A wire network of eight cells at flux 2/5 per square

· 1 2 ·
3 4 2 ·
5 6 7 8

Equal digits mark the unit squares of one cell, and thin wires follow the cells' outlines. With f = 2/5 flux quanta per square, bound the lowest eigenvalue λ of (−i d/ds − a)², where a is the vector potential along a wire and junctions are Kirchhoff. In a superconductor, λ sets the Little–Parks shift of Tc.

Bounds are rounded outwards (lower ones down, upper ones up). Percentages come from the printed bounds.

From the picture's lower left corner, the junctions are at A(2, 3), B(1, 2), C(2, 2), D(0, 1), E(1, 1), F(2, 1), G(3, 1), H(1, 0), I(2, 0), J(3, 0). A ring of length P whose flux is δ from an integer costs at least (2πδ/P)². Share out each wire's kinetic energy among rings:

cells enclosed | wires | P | flux | level | share | share×level ≥
1 | AB AC BC | 4 | 2/5 | π²/25 | 1/4 | 0.0986
3 | BD BE DE | 4 | 2/5 | π²/25 | 1/4 | 0.0986
5 | DE DH EH | 4 | 2/5 | π²/25 | 1/4 | 0.0986
7 | FG FI GJ IJ | 4 | 2/5 | π²/25 | 1/4 | 0.0986
8 | GJ GJ′ | 4 | 2/5 | π²/25 | 1/4 | 0.0986
1, 2, 4 | AB AG BE EF FG | 8 | 8/5 | π²/100 | 3/4 | 0.0740
2, 6, 7 | AC AG CF EF EH GJ HI IJ | 10 | 8/5 | 4π²/625 | 1/4 | 0.0157
3, 4, 5, 6 | BC BD CF DH FI HI | 8 | 8/5 | π²/100 | 3/4 | 0.0740

No wire's shares may exceed 1 in all, and each wire collects share×level from every ring through it. The phase θ is for later.

wire | cells beside it | ℓ | θ = 2πf∫x dy | share used | cost per probability
AB | 1 | 2 | −4π/5 | 1 | 0.0986 + 0.0740 = 0.1726
AC | 1, 2 | 1 | −8π/5 | 1/2 | 0.0986 + 0.0157 = 0.1143
AG | 2 | 3 | −24π/5 | 1 | 0.0740 + 0.0157 = 0.0897
BC | 1, 4 | 1 | 0 | 1 | 0.0986 + 0.0740 = 0.1726
BD | 3 | 2 | 0 | 1 | 0.0986 + 0.0740 = 0.1726
BE | 3, 4 | 1 | −4π/5 | 1 | 0.0986 + 0.0740 = 0.1726
CF | 2, 4 | 1 | −8π/5 | 1 | 0.0157 + 0.0740 = 0.0897
DE | 3, 5 | 1 | 0 | 1/2 | 0.0986 + 0.0986 = 0.1972
DH | 5 | 2 | 0 | 1 | 0.0986 + 0.0740 = 0.1726
EF | 4, 6 | 1 | 0 | 1 | 0.0740 + 0.0157 = 0.0897
EH | 5, 6 | 1 | −4π/5 | 1/2 | 0.0986 + 0.0157 = 0.1143
FG | 2, 7 | 1 | 0 | 1 | 0.0986 + 0.0740 = 0.1726
FI | 6, 7 | 1 | −8π/5 | 1 | 0.0986 + 0.0740 = 0.1726
GJ | 7, 8 | 1 | −12π/5 | 3/4 | 0.0986 + 0.0986 + 0.0157 = 0.2129
GJ′ | 8 | 3 | −16π/5 | 1/4 | 0.0986
HI | 6 | 1 | 0 | 1 | 0.0157 + 0.0740 = 0.0897
IJ | 7 | 1 | 0 | 1/2 | 0.0986 + 0.0157 = 0.1143

The cheapest wire bounds the whole, so λ ≥ 0.0897, set by AG, CF, EF and HI. From above, London's trial state has constant modulus. If its phase winds (0, 1, 1, 0, 0, 1, 0, 0) times around the cells, its loop currents 2πj obey Kirchhoff's equations, with lengths as resistances and winding − flux as the source:

4j₁ − j₂ − j₄ = −2/5
−j₁ + 6j₂ − j₄ − j₇ = 1 − 4/5
4j₃ − j₄ − j₅ = 1 − 2/5
−j₁ − j₂ − j₃ + 4j₄ − j₆ = −2/5
−j₃ + 4j₅ − j₆ = −2/5
−j₄ − j₅ + 4j₆ − j₇ = 1 − 2/5
−j₂ − j₆ + 4j₇ − j₈ = −2/5
−j₇ + 4j₈ = −2/5

Thus j ≈ (−0.1269, −0.0215, 0.1161, −0.0863, −0.0492, 0.0872, −0.1158, −0.1290), and Σj×(right side) ≈ 0.3206. Times 4π², over the total length 24, this gives λ ≤ 0.5274. The windings (0, 1, 0, 1, 1, 0, 0, 1) give the next-lowest value, 0.5338.

Solving on each wire gives an exact count. The levels below k² number Σ⌊kℓ/π⌋ plus the negative pivots of the Hermitian matrix with diagonal Σ cot kℓ and off-diagonals −Σexp(iθ)/sin kℓ.

Here every kℓ is below π, so only the pivots count.

k | pivots, A to J | count
0.5712 | 1.87, 3.38, 2.44, 2.05, 4.16, 4.26, 0.582, 2.56, 1.44, 0.0071 | 0
0.5713 | 1.87, 3.38, 2.44, 2.05, 4.16, 4.25, 0.579, 2.56, 1.43, −0.012 | 1

The count gives 0.32626 ≤ λ ≤ 0.32639. The rings reach 27% of that upper bound, and London's exceeds it by 62%.

The three methods at this and other fields:

flux f | rings' bound, best shares | λ | London's bound | windings
1/16 | 0.0248 | 0.0406 to 0.0407 | 0.0413 | (0, 0, 0, 0, 0, 0, 0, 0)
1/8 | 0.0686 | 0.149 to 0.150 | 0.165 | (0, 0, 0, 0, 0, 0, 0, 0)
3/16 | 0.105 | 0.216 to 0.217 | 0.255 | (0, 1, 0, 0, 0, 0, 0, 0)
1/4 | 0.156 | 0.261 to 0.262 | 0.381 | (0, 1, 0, 0, 0, 1, 0, 0)
3/8 | 0.137 | 0.321 to 0.322 | 0.506 | (0, 1, 1, 0, 0, 1, 0, 0)
2/5 | 0.0915 | 0.32626 to 0.32639 | 0.528 | (0, 1, 1, 0, 0, 1, 0, 0)
1/2 | 0.154 | 0.330 to 0.331 | 0.493 | (0, 1, 0, 1, 1, 0, 1, 0)